When does the well e^(−r) + 30e^(−8r) first bind in the s wave? Pointwise and averaged bounds

Take H = −∇² − g v(r) (ħ = 1, mass ½) in the continuum in three dimensions, with v(r) = e^(−r) + 30e^(−8r). Bound states with ℓ = 0 appear at g = g₁, g₂, …. Write the radial function at zero energy as f/r, and bound g₁ by iterating from f₀ = 1 − e^(−r). Compare the start 1 − e^(−2r), and the case of v multiplied by e^(−r).

Bounds are rounded outwards (lower ones down, upper ones up), and Temple's parameter ρ is rounded down. Errors and gaps come from the printed numbers.

Let h = Gf be the bounded solution of −h″ = v f with h(0) = 0. G has a positive kernel and eigenvalues 1/gⱼ, so g₁ lies between the extremes of f/Gf for any positive f (Collatz–Wielandt). Put fₙ₊₁ = Gfₙ.

v f₀ = e^(−r) − e^(−2r) + 30e^(−8r) − 30e^(−9r)
f₁ = 733/864 − e^(−r) + e^(−2r)/4 − 15e^(−8r)/32 + 10e^(−9r)/27
f₀/f₁ has an interior minimum just above 1.07 at r ≈ 0.063, and has an interior maximum just below 1.23 at r ≈ 0.97.
v f₁ = 733e^(−r)/864 − e^(−2r) + e^(−3r)/4 + 3665e^(−8r)/144 − 975e^(−9r)/32 + 425e^(−10r)/54 − 225e^(−16r)/16 + 100e^(−17r)/9
f₂ = 22689073/31961088 − 733e^(−r)/864 + e^(−2r)/4 − e^(−3r)/36 − 3665e^(−8r)/9216 + 325e^(−9r)/864 − 17e^(−10r)/216 + 225e^(−16r)/4096 − 100e^(−17r)/2601
f₁/f₂ has its minimum, from the slopes, (11/12)/(10307/13056) = 1088/937 ≈ 1.1612 at r = 0, and has an interior maximum just below 1.1971 at r ≈ 1.6. Then f₃ and f₄ are found in the same way, but not written out.

G is symmetric, so aᵢ₊ⱼ = ∫₀^∞ v fᵢ fⱼ dr depends only on i + j, and each aₖ/aₖ₊₁ is a Rayleigh quotient above g₁.
a₀ = 1 − 1 + 1/3 + 15/4 − 20/3 + 3 = 5/12 ≈ 0.4166667
a₁ = 1355099/3877632 ≈ 0.3494656, a₀/a₁ = 1615680/1355099 ≈ 1.192297
a₂ ≈ 0.2934188, a₁/a₂ ≈ 1.191013
a₃ ≈ 0.2464177, a₂/a₃ ≈ 1.190738
a₄ ≈ 0.2069579, a₃/a₄ ≈ 1.190666

Temple's inequality needs a number ρ ≤ g₂. Here Tr G = ∫ r v dr = 47/32 = 1.46875, so g₁ ≤ a₁/a₂ ≤ 1.192 gives g₂ ≥ 1/(47/32 − 1/1.192) ≥ 1.58. With ρ = 1.58, g₁ ≥ (ρaₖ₊₁ − aₖ)/(ρaₖ₊₂ − aₖ₊₁) if the numerator is positive, and k = 0 gives about 0.135489/0.114136. The row for fₙ gives the extremes of fₙ₋₁/fₙ, and then Temple's lower and Rayleigh's upper bound from the unrounded moments up to a₂ₙ, each pair with its relative gap.

iterate | least ratio | greatest | gap/g₁ | Temple | Rayleigh | gap/g₁
f₁ | 1.07 | 1.230 | 13% | 1.1870 | 1.19102 | 0.34%
f₂ | 1.161 | 1.1971 | 3.0% | 1.19044 | 1.190666 | 0.019%
f₃ | 1.1828 | 1.1933 | 0.88% | 1.190618 | 1.1906385 | 0.0017%
f₄ | 1.1883 | 1.19161 | 0.28% | 1.1906338 | 1.19063578 | 0.00017%

A validated node count gives 1.190635475 < g₁ < 1.190635476, and g₂ ≈ 3.723. Measured from the middle of that interval, the last step divided the least ratio's error by 3.4 and Rayleigh's by 9.9. Knowing g₂ ≥ 3.72 would raise Temple's bound at f₂ to 1.1906320, and cut its error from 0.016% to 0.00029%.

Starting instead from f₀ = 1 − e^(−2r):
v f₀ = e^(−r) − e^(−3r) + 30e^(−8r) − 30e^(−10r)
f₁ = 1523/1440 − e^(−r) + e^(−3r)/9 − 15e^(−8r)/32 + 3e^(−10r)/10
f₀/f₁ has its minimum 1/(1523/1440) = 1440/1523 ≈ 0.94550 at r = ∞, and has its maximum, from the slopes, 2/(17/12) = 24/17 ≈ 1.4118 at r = 0. Indeed f₀ − (1440/1523)f₁ = z(1 − z)(1440 − 83z − 243z² − 243z³ − 243z⁴ − 243z⁵ − 243z⁶ + 432z⁷ + 432z⁸)/1523 ≥ 0, with z = e^(−r).
v f₁ = 1523e^(−r)/1440 − e^(−2r) + e^(−4r)/9 + 1523e^(−8r)/48 − 975e^(−9r)/32 + 109e^(−11r)/30 − 225e^(−16r)/16 + 9e^(−18r)
f₂ = 12539497/13381632 − 1523e^(−r)/1440 + e^(−2r)/4 − e^(−4r)/144 − 1523e^(−8r)/3072 + 325e^(−9r)/864 − 109e^(−11r)/3630 + 225e^(−16r)/4096 − e^(−18r)/36
f₁/f₂ has its minimum (1523/1440)/(12539497/13381632) = 70764672/62697485 ≈ 1.1287 at r = ∞, and has its maximum, from the slopes, (17/12)/(3147/2816) = 11968/9441 ≈ 1.2677 at r = 0.
a₀ = 1 − 2/3 + 1/5 + 15/4 − 6 + 5/2 = 47/60 ≈ 0.7833333
a₁ = 3188681/4942080 ≈ 0.6452103, a₀/a₁ = 3871296/3188681 ≈ 1.214074
a₂ ≈ 0.5387298, a₁/a₂ ≈ 1.197651
So a₁/a₂ gives g₁ ≤ 1.1977, an error of 0.59% instead of 0.032%, and f₁/f₂ lies between 1.128 and 1.268, a gap of 12% instead of 3.0%.

For v multiplied by e^(−r), from f₀ = 1 − e^(−r):
v f₀ = e^(−2r) − e^(−3r) + 30e^(−9r) − 30e^(−10r)
f₁ = 113/540 − e^(−2r)/4 + e^(−3r)/9 − 10e^(−9r)/27 + 3e^(−10r)/10
f₀/f₁ has an interior minimum just above 1.98 at r ≈ 0.029, and has its maximum 1/(113/540) = 540/113 ≈ 4.7788 at r = ∞. Then f₂ is found in the same way, but not written out.
a₀ = 1/2 − 2/3 + 1/4 + 10/3 − 6 + 30/11 = 19/132 ≈ 0.1439394
a₁ = 892553/17606160 ≈ 0.05069550, a₀/a₁ = 2534220/892553 ≈ 2.839294
a₂ ≈ 0.018785427, a₁/a₂ ≈ 2.698661
a₃ ≈ 0.0070518834, a₂/a₃ ≈ 2.663888
a₄ ≈ 0.0026560896, a₃/a₄ ≈ 2.654987
Tr G = 67/108 ≈ 0.62037 and g₁ ≤ a₁/a₂ ≤ 2.699 allow ρ = 4. Temple's quotient at f₂ is about 0.00942211/0.00357248, so the moments give 2.637 ≤ g₁ ≤ 2.6550, while f₁/f₂ lies between 2.43 and 3.02. These gaps are 0.68% and 22% of the node count's g₁ ≈ 2.652.